Bose–Hubbard model on the breathing pyrochlore lattice at filling 3/4

Each site of the infinite breathing pyrochlore lattice (up and down tetrahedra share corners) holds any number of bosons, n = b†b. A site has 3 up bonds and 3 down bonds.
H = −Σ_up K_ij − ½ Σ_down K_ij + Σ u_i, with K_ij = b_i†b_j + h.c. and u = 20n(n − 1).
Bound e, the lowest energy per site at mean density ⟨n⟩ = 3/4.

Bounds and percentage ranges are rounded outwards (lower ends down, upper ends up), and the tail's coefficients down. Gaps and other percentages come from the printed numbers.

Anderson's bound writes H as a sum of overlapping cluster Hamiltonians h, each at least its lowest level. A chemical potential handles the density: replacing u by v = u − 2.57n shifts e by −1.9275. Each h conserves N = Σ n, so small N can be diagonalized (levels at or near the minimum are rounded down, to certified floors). For the tail of large N, h is bounded by a sum of one-site floors, since ±K_ij ≤ n_i + n_j.
An up bond has h = −K₁₂ + (2/9)(v₁ + v₂). On |1, 1⟩, |2, 0⟩ (symmetrized) it is [−257/225, −2; −2, 581/75]. For N = 0…2 the lowest levels are 0, −1.5712, −1.5715. For whole n the floor is (40/9)n² − 6.0156n ≥ 8n − 10.254 on each end, so h ≥ 8N − 20.508, which is at least 3.492 from N = 3 on.
A down bond has 1/2 times the h of an up bond.
So e ≥ 1.9275 + 3/2 × (−1.5715) + 3/2 × (−0.7858) ≥ −1.609.

For the star of bonds around a site, let h be 0.5u − 1.19n at the centre, plus the mean of 0.35u − 0.72n − 1.5K over its 3 up neighbours, plus the mean of 0.15u − 0.37n − 0.75K over its 3 down neighbours. For N = 0…9 the lowest levels are 0, −1.787, −2.33, −2.673, −2.89, −3.006, −3.0072, −2.771, −1.011, 0.857. For whole n the floor is 10n² − 13.44n ≥ 2n − 5.44 on the centre, (7/3)n² − (461/150)n ≥ 2n − 2.74 on each of 3 tips and n² − (103/75)n ≥ 2n − 206/75 on each of 3 tips, so h ≥ 2N − 21.9, which is at least −1.9 from N = 10 on. The stars add up to H with u replaced by u − 2.28n, so e ≥ 1.71 − 3.0072 ≥ −1.298.

Trial states bound e from above. The best Gutzwiller product of one-site states that was found has probabilities P(0), P(1), … ≈ 0.256, 0.739, 0.005, <0.001, … with |⟨b⟩| = 0.52. From its unrounded amplitudes, on-site energy 0.215 and hopping −1.234 give e ≤ −1.019. Products of clusters of 2 sites, holding 1/3 of the up bonds, give −1.043. Those of 3 sites, holding 1/2 of the up bonds and 1/6 of the down bonds, give −1.063. Those of 4 sites, holding all the up bonds, give −1.117.

In the table, a cluster's bonds first have equal weights within a class, each with its share of its ends. Then each u, n and bond gets its own weight. The chemical potential is optimized for every entry. Sectors up to the listed N are certified one by one, on symmetric states, which hold the lowest level by Perron–Frobenius. A double star is a bond and every bond that touches it. A star's rim is the bonds among its tips. A 4-clique is four mutually bonded sites. Gaps from the reweighted bounds to −1.117 are relative to T = 1.37, the size of the hopping energy in the cluster product.
clusters | sites | N ≤ | states in the largest sector | e ≥ (equal) | e ≥ (reweighted) | gap | seconds
bonds | 2, 2 | 24 | 13 | −1.608 | −1.608 | 36% | 0.1
triangles | 3, 3 | 6 | 7 | −1.494 | −1.494 | 28% | 0.04
4-cliques | 4, 4 | 7 | 11 | −1.466 | −1.466 | 25% | 0.08
stars | 7 | 11 | 980 | −1.298 | −1.297 | 13% | 0.3
stars with their rims | 7 | 11 | 980 | −1.314 | −1.278 | 12% | 0.5
double stars | 10, 10 | 15 | 34464 | −1.263 | −1.247 | 9.5% | 34

Once averaged over the lattice's symmetries, a state has the same ⟨n⟩, ⟨u⟩ and ⟨K⟩ throughout each class, and reweighting exploits that. The optimum of the equally weighted double stars has these uncertified averages:
part | averages | its best share of the class's u or K
α: 2 sites of degree 6 | ⟨n⟩ = 0.73, ⟨u⟩ = 0.258 | 0.59
β: 2 sites of degree 2 | ⟨n⟩ = 0.75, ⟨u⟩ = 0.308 | 0.25
γ: 6 sites of degree 1 | ⟨n⟩ = 0.84, ⟨u⟩ = 0.302 | 0.15
1 up bond α–α | ⟨K⟩ = 0.67 | 0.29
4 up bonds α–β | ⟨K⟩ = 0.72 | 0.70
6 down bonds α–γ | ⟨K⟩ = 0.62 | 0.98
δ: 2 sites of degree 6 | ⟨n⟩ = 0.73, ⟨u⟩ = 0.254 | 0.01
ε: 6 sites of degree 1 | ⟨n⟩ = 0.77, ⟨u⟩ = 0.320 | <0.01
ζ: 2 sites of degree 2 | ⟨n⟩ = 0.77, ⟨u⟩ = 0.260 | <0.01
6 up bonds δ–ε | ⟨K⟩ = 0.74 | 0.01
1 down bond δ–δ | ⟨K⟩ = 0.52 | 0.01
4 down bonds δ–ζ | ⟨K⟩ = 0.62 | 0.01
After reweighting, ⟨u⟩ = 0.222 to 0.279 on sites, ⟨K⟩ = 0.70 on up bonds and ⟨K⟩ = 0.63 on down bonds. Leaving the weights of n, of u or of the bonds unoptimized gives −1.258, −1.252 or −1.259. With all weights free, also making equivalent sites agree on every P(n) up to n = 4 adds nothing visible. Thus −1.247 ≤ e ≤ −1.117, and the Gutzwiller bound is too high by 7.1% to 17% of T.

With the hopping scaled by s, using reweighted stars with their rims:
s | e ≥ | Gutzwiller e ≤ | its largest |⟨b⟩|
1/4 | −0.265 | −0.220 | 0.45
1/2 | −0.566 | −0.461 | 0.47
3/4 | −0.904 | −0.726 | 0.50
5/4 | −1.688 | −1.345 | 0.55
3/2 | −2.132 | −1.706 | 0.58
2 | −3.122 | −2.548 | 0.64
As e is concave in s, the true hopping energy at s = 1 is at least (−3.122 + 1.117)/1 = −2.005 and at most (−1.117 + 0.265)/0.75 = −1.136.